The Neumann gap of a polyomino of 17 squares

· · A · · ·
· B C D · ·
· E F · · ·
G H I J K L
M · N O P ·
· · · · Q ·

With ∂ψ/∂n = 0 on the boundary of these 17 unit squares, the continuum −∇² has λ₁ = 0. Bound λ₂. Does the Payne–Weinberger bound for convex regions survive?

Bounds are rounded outwards (lower ones down, upper ones up). Widths and ratios come from the printed bounds.

Let m be the mean of ψ on a square. Over adjacent pairs, Σ(m − m′)² ≤ ∫|∇ψ|², and the variance within the squares is at most ∫|∇ψ|²/π². Adding the variances between and within them gives 1/λ₂ ≤ 1/a + 1/π², where a is the gap of the squares' graph Laplacian.

Dropping BE, EH, JO and KP leaves a tree. Join every pair of squares by its path. By Cauchy–Schwarz, 17/a is at most the largest total length of the paths through one link.

link | smaller side | sizes | each side's summed distances to it | total length
FI | ABCDEF | 6, 11 | 8, 22 | 6×11 + 11×8 + 6×22 = 286
IN | NOPQ | 4, 13 | 6, 26 | 4×13 + 13×6 + 4×26 = 234
CF | ABCD | 4, 13 | 3, 34 | 4×13 + 13×3 + 4×34 = 227
NO | OPQ | 3, 14 | 3, 39 | 3×14 + 14×3 + 3×39 = 201
HI | GHM | 3, 14 | 3, 30 | 3×14 + 14×3 + 3×30 = 174
IJ | JKL | 3, 14 | 3, 30 | 3×14 + 14×3 + 3×30 = 174
OP | PQ | 2, 15 | 1, 53 | 2×15 + 15×1 + 2×53 = 151
GH | GM | 2, 15 | 1, 44 | 2×15 + 15×1 + 2×44 = 133
JK | KL | 2, 15 | 1, 44 | 2×15 + 15×1 + 2×44 = 133
PQ | Q | 1, 16 | 0, 68 | 16 + 68 = 84
GM | M | 1, 16 | 0, 59 | 16 + 59 = 75
KL | L | 1, 16 | 0, 59 | 16 + 59 = 75
AC | A | 1, 16 | 0, 49 | 16 + 49 = 65
BC | B | 1, 16 | 0, 49 | 16 + 49 = 65
CD | D | 1, 16 | 0, 49 | 16 + 49 = 65
EF | E | 1, 16 | 0, 40 | 16 + 40 = 56

So a ≥ 17/286 and λ₂ ≥ 0.0590. The full Laplacian has the diagonal (1, 2, 4, 1, 3, 3, 2, 3, 4, 3, 3, 1, 1, 2, 3, 3, 1). With 0.153 taken off it, the pivots are 0.847, 1.85, 2.12, 0.376, 2.00, 0.547, 1.85, 0.668, −6.90, 2.99, 2.51, 0.449, 0.400, 1.80, 1.82, 1.18, 0.00072. Only I's is negative, so a > 0.153 and λ₂ ≥ 0.150. From above, try a bilinear ψ with these corner values:

  ·   · −19 −19   ·   ·   ·
  · −15 −17 −18 −18   ·   ·
  · −13 −13 −14 −18   ·   ·
−12 −10  −7   1  15  22  24
−12 −11   0   8  16  21  24
−12 −13   7  10  19  21   ·
  ·   ·   ·   ·  23  22   ·

Summed from A to Q, ∫|∇ψ|² = (16 + 64 + 102 + 64 + 144 + 816 + 16 + 412 + 678 + 858 + 220 + 40 + 10 + 328 + 472 + 96 + 48)/6 = 2192/3, ∫ψ² = (11998 + 7600 + 8700 + 10432 + 4230 + 2838 + 4564 + 1954 + 348 + 4020 + 12430 + 18652 + 5188 + 1564 + 6556 + 13386 + 16278)/36 = 65369/18 and ∫ψ = −11/4. Without its mean, ψ gives λ₂ ≤ 0.202. On triangles of diameter h, Crouzeix–Raviart elements with Liu's correction, and conforming linear ones, give these lower and upper bounds:

h | edges | lower | upper | width/upper | time
1 | 116 | 0.162 | 0.205 | 21% | 10 ms
1/2 | 436 | 0.174 | 0.191 | 8.9% | 20 ms
1/4 | 1688 | 0.1793 | 0.1859 | 3.6% | 40 ms
1/8 | 6640 | 0.1813 | 0.1839 | 1.4% | 0.3 s (also bounding λ₃ to λ₆)

The farthest corners are 3 apart across and 6 in height. For a convex region, Payne and Weinberger would give λ₂ ≥ π²/45 = 0.219. Here that is false: it is 1.19 times the upper bound 0.1839, and the bilinear trial state already refutes it.